Two qubits with XY exchange, and two modes with transverse and quadrature coupling

With Pauli matrices X, Y, Z and untruncated oscillators a and b, in units of a's quantum,
H = 0.5Z₁ + Z₂ + 0.25(X₁X₂ + Y₁Y₂) + a†a + 1.5b†b + 0.3(X₁ + X₂)(a + a†) + [0.5i(Y₁ − Y₂)b† + h.c.].
Bound the ground energy E from below, by sums of squares and by constraints on the ground state's moments.

Bounds are rounded outwards (lower ones down, upper ones up). Gaps and percentages come from the printed numbers, unless stated otherwise.

H is real and commutes with Z₁Z₂(−1)^(a†a + b†b). A Ritz state with up to 8 quanta gives E ≤ −1.81462824, which is S ≈ 0.315 below the uncoupled level at −1.500. Dropping the squares A†A with A = 0.3(X₁ + X₂) + a and 1.5A†A with A = (1/3)i(Y₁ − Y₂) + b leaves −77/150 + 0.5Z₁ + Z₂ + 0.07X₁X₂ + (7/12)Y₁Y₂, so E ≥ −2.0988, a gap of 0.90 S.

Any other squares A†A may be dropped too, if what remains acts on the qubits alone. Letting A combine a, a†, b, b† and qubit operators of the same symmetry gives −1.8323, closing 94% of that gap. Further terms in A, the best pair first, with the runners-up in brackets:
Z₁b and Z₁b†: −1.8235, 97% closed (in their place, the pair with Z₁a would reach about −1.8241 and that with Z₁Z₂a −1.8255).
Z₁Z₂a and Z₁Z₂a†: −1.8172, 99% closed (in their place, the pair with Z₂b would reach about −1.8185 and that with Z₂a −1.8185).
iX₁Y₂b and iX₁Y₂b†: −1.81553, 99.7% closed (in their place, the pair with Z₁Z₂b would reach about −1.81582 and that with Z₂b −1.81616).

Pruned and rounded, such a certificate is H = R + Σ Qᵢⱼvᵢ†vⱼ, with Q positive semidefinite and given by its lower triangle:
v = (X₁, iY₁, X₂, iY₂, iY₁Z₂, a, a†, b, b†),
Q = [0.236; −0.25, 0.39; 0.125, −0.065, 0.485; −0.136, 0.018, −0.5, 0.592; 0, 0, 0.107, −0.093, 0.033; 0.23, −0.085, 0.187, −0.121, 0.021, 0.955; 0.07, −0.085, 0.113, −0.121, 0.021, 0, 0.045; −0.059, 0.427, 0.109, −0.406, −0.04, 0.008, −0.024, 1.434; 0.059, −0.073, −0.109, 0.094, −0.04, 0.024, −0.008, 0, 0.066].
Expanding reproduces H's terms with oscillators, for example:
X₁a: 0.23 + 0.07 = 0.3
X₂a: 0.187 + 0.113 = 0.3
iY₁b: −0.427 − 0.073 = −0.5
iY₂b: 0.406 + 0.094 = 0.5
a†a: 0.955 + 0.045 = 1
b†b: 1.434 + 0.066 = 1.5
iY₁a: 0.085 − 0.085 = 0
iY₂a: 0.121 − 0.121 = 0
X₁b: −0.059 + 0.059 = 0
X₂b: 0.109 − 0.109 = 0
What remains is R = −1.847, so E ≥ −1.847. This short version closes 89% of the first gap.

Allowing every A that is linear in the oscillators is the same as minimizing ⟨H⟩ over moments of degree 2 with all ⟨A†A⟩ ≥ 0, and gives −1.814651. An eigenstate also has ⟨[H, O]⟩ = 0, which that optimum violates. Of the most violated cases, these four gain most, with shares from unrounded bounds:
[H, iY₁Z₂b] = 0.5Z₂ + 0.5iY₁X₂ − 0.5X₂b + X₁Z₂b − 1.5iY₁Z₂b + 0.6(Y₁Y₂ab + Y₁Y₂a†b − Z₁Z₂ab − Z₁Z₂a†b) − i(Y₁X₂b² − Y₁X₂b†b) has the mean 6.1e-4. Imposed alone, it closes under 1% of what is left.
[H, X₂b] = −0.5Z₂ − 0.5iY₁X₂ − 1.5X₂b + 2iY₂b − 0.5iY₁Z₂b + Z₂b² − Z₂b†b has the mean 6.5e-4. Imposed alone, it closes under 1% of what is left.
[H, iZ₁Y₂b] = −0.5Z₁ − 0.5iX₁Y₂ − 0.5X₁b + 2Z₁X₂b − 1.5iZ₁Y₂b + 0.6(Y₁Y₂ab + Y₁Y₂a†b − Z₁Z₂ab − Z₁Z₂a†b) + i(X₁Y₂b² − X₁Y₂b†b) has the mean 4.8e-4. Imposed alone, it closes under 1% of what is left.
[H, X₁b] = 0.5Z₁ + 0.5iX₁Y₂ − 1.5X₁b + iY₁b − 0.5iZ₁Y₂b − Z₁b² + Z₁b†b has the mean 5.1e-4. Imposed alone, it closes under 1% of what is left.
A ground state has ⟨O†[H, O]⟩ ≥ 0 as well, since O cannot lower its energy. The cases that limit the fourth moments are
O = a²: ⟨0.6(X₁a†²a + X₂a†²a) + 2a†²a²⟩ ≤ 0.
O = ab: ⟨0.5i(Y₁a†b†a − Y₂a†b†a) + 0.3(X₁a†b†b + X₂a†b†b) + 2.5a†b†ab⟩ ≤ 0.
O = b²: ⟨i(Y₁b†²b − Y₂b†²b) + 3b†²b²⟩ ≤ 0.

In the table O runs over the products whose commutator fits the degree, and ⟨Oᵢ†[H, Oⱼ]⟩ is a positive matrix.
constraints | moments | lower bound | gap/S | time
degree 2: squares | 65 | −1.814651 | 7.2e-5 | 20 ms
and [H, O] | 65 | −1.814640 | 3.7e-5 | 20 ms
and O†[H, O] | 65 | −1.814640 | 3.7e-5 | 30 ms
degree 4: squares alone | 291 | −1.814651 | 7.2e-5 | 0.2 s
and O†[H, O] for O = a², ab, b² | 291 | −1.81462909 | 2.7e-6 | 0.2 s
and [H, O] | 291 | −1.81462856 | 1.0e-6 | 0.3 s
and O†[H, O] | 291 | −1.81462825* | 3.2e-8 | 0.7 s
*Proved, but the solver was too inaccurate to tell whether these constraints give more.
Squares of degree 4 alone gain nothing, as their quartic terms cannot cancel. The solver's residuals are bounded with the ground state's ‖aᵏψ‖ ≤ 0.6ᵏ and ‖bᵏψ‖ ≤ (2/3)ᵏ, which follow from taking those powers for O. Maximizing ⟨H⟩ under the last row's constraints gives E ≤ −1.8146282 with no trial state.

With ⟨H⟩ held below the Ritz bound, the sixth row encloses these moments of the equal mixture of ground states:
moment | first row's optimum (uncertified) | proved
⟨Z₁⟩ | −0.811 | [−0.8108, −0.8107]
⟨Z₂⟩ | −0.884 | [−0.8841, −0.8840]
⟨X₁X₂⟩ | 0.092 | [0.0922, 0.0923]
⟨Y₁Y₂⟩ | −0.259 | [−0.2591, −0.2590]
⟨X₁a⟩ | −0.134 | [−0.1342, −0.1341]
⟨X₂a⟩ | −0.095 | [−0.0949, −0.0948]
⟨iY₁b⟩ | 0.322 | [0.3222, 0.3223]
⟨iY₂b⟩ | −0.268 | [−0.2679, −0.2678]
⟨a²⟩ | 0.069 | [0.0687, 0.0688]